Concavity in a coupling for the Ising model in a tilted field on an open chain of three sites

The bonds ⟨ij⟩ are 1–2, 2–3. With Pauli matrices, H = Σ J ZᵢZⱼ − Σ h Xᵢ − Σ b Zᵢ. Bound the lowest eigenvalue E(h) over the whole range given, and at its midpoint the ground-state mean O of dH/dh, which is −Σ Xᵢ.
  (a) J = −1; b = 2; 3 ≤ h ≤ 5
  (b) J = −2; b = 1; 2 ≤ h ≤ 4

Bounds are rounded outwards (lower ones down, upper ones up). Percentages come from the rounded numbers as printed.

(a) No off-diagonal element is positive, so by Perron–Frobenius some ground state is nonnegative and has every symmetry. Up to the site permutation (1 3), the amplitudes (with their weights) are ψ₁ on ↑↑↑ (1), ψ₂ on ↓↑↑ (2), ψ₃ on ↑↓↑ (1), ψ₄ on ↓↓↑ (2), ψ₅ on ↓↑↓ (1), ψ₆ on ↓↓↓ (1). The weight w counts the configurations that share an amplitude. H is symmetric for the squared norm Σ wψ², and ⟨H⟩ = Σ wψ(Hψ)/Σ wψ². On the amplitudes, H acts as
  (Hψ)₁ = −8ψ₁ − 2hψ₂ − hψ₃
  (Hψ)₂ = −hψ₁ − 2ψ₂ − hψ₄ − hψ₅
  (Hψ)₃ = −hψ₁ − 2hψ₄
  (Hψ)₄ = −hψ₂ − hψ₃ + 2ψ₄ − hψ₆
  (Hψ)₅ = −2hψ₂ + 4ψ₅ − hψ₆
  (Hψ)₆ = −2hψ₄ − hψ₅ + 4ψ₆

For any positive ψ, the lowest level is a weighted average of the entry-by-entry ratios Hψ/ψ, as the overlap of ψ with that nonnegative ground state shows. So the least ratio is a lower bound (Barta). Barta's bound at the two ends:
  at h = 3, ψ = (58, 25, 21, 12, 11, 7) gives Hψ = (−677, −293, −246, −135, −127, −77) and E ≥ −11.72
  at h = 5, ψ = (59, 35, 31, 22, 21, 16) gives Hψ = (−977, −580, −515, −366, −346, −261) and E ≥ −183/11 ≥ −16.64
A minimum of linear functions is concave, so in between E lies above the chord through these bounds: E ≥ −4.34 − 2.46h.

The trial state (11, 6, 5, 3, 3, 2) gives
  E ≤ [−968 − 144 + 36 + 36 + 16 + (−187 − 204 − 85 − 78 − 42 − 18)h]/(121 + 72 + 25 + 18 + 9 + 4) = (−1024 − 614h)/249,
so −14.180 ≤ E(4) ≤ −13.97. The midpoint's ground state is a trial state at both ends, so E(midpoint ± s) ≤ E(midpoint) ± sO. Thus (−16.64 + 13.97) ≤ O ≤ (−13.97 + 11.72), or −2.670 ≤ O ≤ −2.250. Numerically (uncertified) E(4) ≈ −13.991 and O ≈ −2.477, so the range is 17% of |O|.

(b) Now
  (Hψ)₁ = −7ψ₁ − 2hψ₂ − hψ₃
  (Hψ)₂ = −hψ₁ − ψ₂ − hψ₄ − hψ₅
  (Hψ)₃ = −hψ₁ + 3ψ₃ − 2hψ₄
  (Hψ)₄ = −hψ₂ − hψ₃ + ψ₄ − hψ₆
  (Hψ)₅ = −2hψ₂ + 5ψ₅ − hψ₆
  (Hψ)₆ = −2hψ₄ − hψ₅ − ψ₆

Barta's bound at the two ends:
  at h = 2, ψ = (49, 16, 11, 7, 6, 6) gives Hψ = (−429, −140, −93, −59, −46, −46) and E ≥ −429/49 ≥ −8.76
  at h = 4, ψ = (57, 32, 25, 22, 19, 21) gives Hψ = (−755, −424, −329, −290, −245, −273) and E ≥ −53/4 = −13.25
The chord gives E ≥ −4.27 − 2.245h.

The trial state (15, 7, 5, 4, 3, 3) gives
  E ≤ [−1575 − 98 + 75 + 32 + 45 − 9 + (−285 − 308 − 115 − 120 − 51 − 33)h]/(225 + 98 + 25 + 32 + 9 + 9) = (−1530 − 912h)/398,
so −11.005 ≤ E(3) ≤ −10.71. The ends then give (−13.25 + 10.71) ≤ O ≤ (−10.71 + 8.76), or −2.540 ≤ O ≤ −1.950. Numerically E(3) ≈ −10.728 and O ≈ −2.293, so the range is 26% of |O|.